Weighted cluster bounds for the symmetric periodic Anderson model on the dimerized chain at n = 2

Spin-½ electrons move on an infinite one-dimensional lattice with sites A and B in each cell. Each site i also has a second orbital, labelled i′. Each cell's bonds, with the far end's cell offset in brackets, are of two types:
  α (strong): A–B, with t = 1
  β (weak): B–A(1), with t = 0.7
Each site has two bonds.

  H = −Σ_bonds t T_ij + Σ_sites [(U₂/2) q_i′² − v T_ii′],

with T_ij = Σ_σ (c†_iσ c_jσ + h.c.) and q_i = n_i − 1. Here U₂ = 2 and v = 0.75. There are n = 2 electrons per site, or 4 per cell, and e is the ground-state energy per site. How well do clusters of 2 to 4 sites, and stars, bound e from below?

Bounds are rounded outwards (lower ones down, upper ones up), and levels are rounded down unless marked “about”. Unless stated otherwise, gaps and percentages come from the printed numbers.

Single bonds. Sharing each site's terms equally among its bonds writes H as a sum of two-site operators h.
  α, 1 per cell: h = −T_12 − 0.375(T_11′ + T_22′) + 0.5(q_1′² + q_2′²). With N = 0 to 8 electrons the lowest levels are 1, 0.25 − 0.125√13 ≥ −0.2007, −1.3873, −1.9237, −2.2413, −1.9237, −1.3873, 0.25 − 0.125√13 ≥ −0.2007 and 1.
  β, 1 per cell: h = −0.7 T_12 − 0.375(T_11′ + T_22′) + 0.5(q_1′² + q_2′²). The levels are 1, 0.4 − 0.025√241 ≥ 0.0118, −0.9429, −1.4664, −1.7298, −1.4664, −0.9429, 0.4 − 0.025√241 ≥ 0.0118 and 1.
The minima add, so e ≥ [−2.2413 − 1.7298]/2 ≥ −1.9856.

Stars. Give each site its own terms and half of each of its bonds. Its neighbours then enter through a single orbital 2, with hopping ½√(Σt²).
  Σt² = 1² + 0.7², so h = −√0.3725 T_12 − 0.75 T_11′ + q_1′², with lowest levels 1, −0.4648, −1.4736, −1.6256, −1.4736, −0.4648 and 1 for N = 0 to 6.
So e ≥ 2 × (−1.6256)/2 = −1.6256.

Upper bounds come from trial states. Uncorrelated sites, filled at random so as to minimize just the on-site terms, have energy about −1.0811. A Hartree–Fock state (local spins up to 0.36 per orbital, hardly any net spin) gives e ≤ −1.4855. Matrix-product states of bond dimension 16, 40 and 100 give e ≤ −1.5458, −1.5495 and −1.5496. A gap is the distance from a lower bound to −1.5496, relative to the energy −1.0811 + 1.5496 = 0.4685 gained over the uncorrelated sites.

Anderson's clusters. Averaging a ground state over the lattice's symmetries keeps its energy and gives equivalent terms equal means. All sites are equivalent. So if a cluster operator h has the same total coefficient, for each type of term, as one cell of H, then 2e = ⟨h⟩, which is at least the lowest level λ of h over all sectors of particle number and Sᶻ. Particle–hole symmetry makes a chemical potential unnecessary. A cluster's means refer to the lowest state of h, or to a mixture if there are several. The table gives the lower bound on e when each total is shared equally, and when the shares are optimized. Sites are named by position, so B1 is site B of cell 1.
row | sites | bonds | largest sector | equal weights | optimized | gap | seconds
(a) | A0 B0 A1 | 1α 1β | 400 | −1.7343 | −1.6175 | 14% | 0.5
(b) | A0 B0 A1 B1 | 2α 1β | 4900 | −1.6548 | −1.5903 | 8.7% | 8
Optimized, (a) with 3 sites beats every equal-weight row.

Number the sites as listed, from 1. Row (a) has bonds α 12, β 23. In its certificate, h is the sum over rows of the coefficient times the average of the operators.
operators | equal share | mean at equal shares (uncertified) | optimized coefficient, rounded
T_ii′, total −1.5:
  T_11′ | 1/3 | 1.15 | −0.11
  T_22′ | 1/3 | 0.89 | −1.38
  T_33′ | 1/3 | 1.61 | −0.01
q_i′², total 2:
  q_1′² | 1/3 | 0.21 | 0.17
  q_2′² | 1/3 | 0.16 | 1.83
  q_3′² | 1/3 | 0.30 | 0
The terms that leave no choice add −T_12 − 0.7 T_23.
With 0, 1, 2, … electrons the lowest levels are about 2.00, −0.71, −2.65, −3.01, −3.202, −3.232, −3.235, −3.232, −3.202, −3.01, −2.65, −0.71, 2.00. The proved minimum gives e ≥ −3.2354/2 = −1.6177. A separate certificate, not shown, has less rounded coefficients, and its own minimum over all particle numbers gives −1.6175. Equal weights let ⟨T_33′⟩ exceed ⟨T_22′⟩ by 0.72, and the optimum brings both to about 1.13.

Reweighting (a) gains 0.1168, or 63% of its gap at equal weights. By the unrounded bounds of separate runs, reweighting only T_ii′ gives 62% of that gain and only q_i′² gives 11%.

The gap 0.0679 of (a) splits among the terms of H by the difference of their uncertified means:
term | coefficient per site | mean in the bound | in the best trial state | part of the gap
T_ii′ | −0.75 | 1.131 | 1.310 | −0.134
T_ij on α bonds | −0.5 | 1.272 | 1.160 | 0.056
T_ij on β bonds | −0.35 | 0.969 | 0.671 | 0.104
q_i′² | 1 | 0.206 | 0.248 | 0.042

Result: −1.5903 ≤ e ≤ −1.5496, a gap of 8.7%. The lower bound comes from row (b), by a separate certificate that is not shown. The best mean-field energy found, −1.4855, is too high by 0.0641 to 0.1048.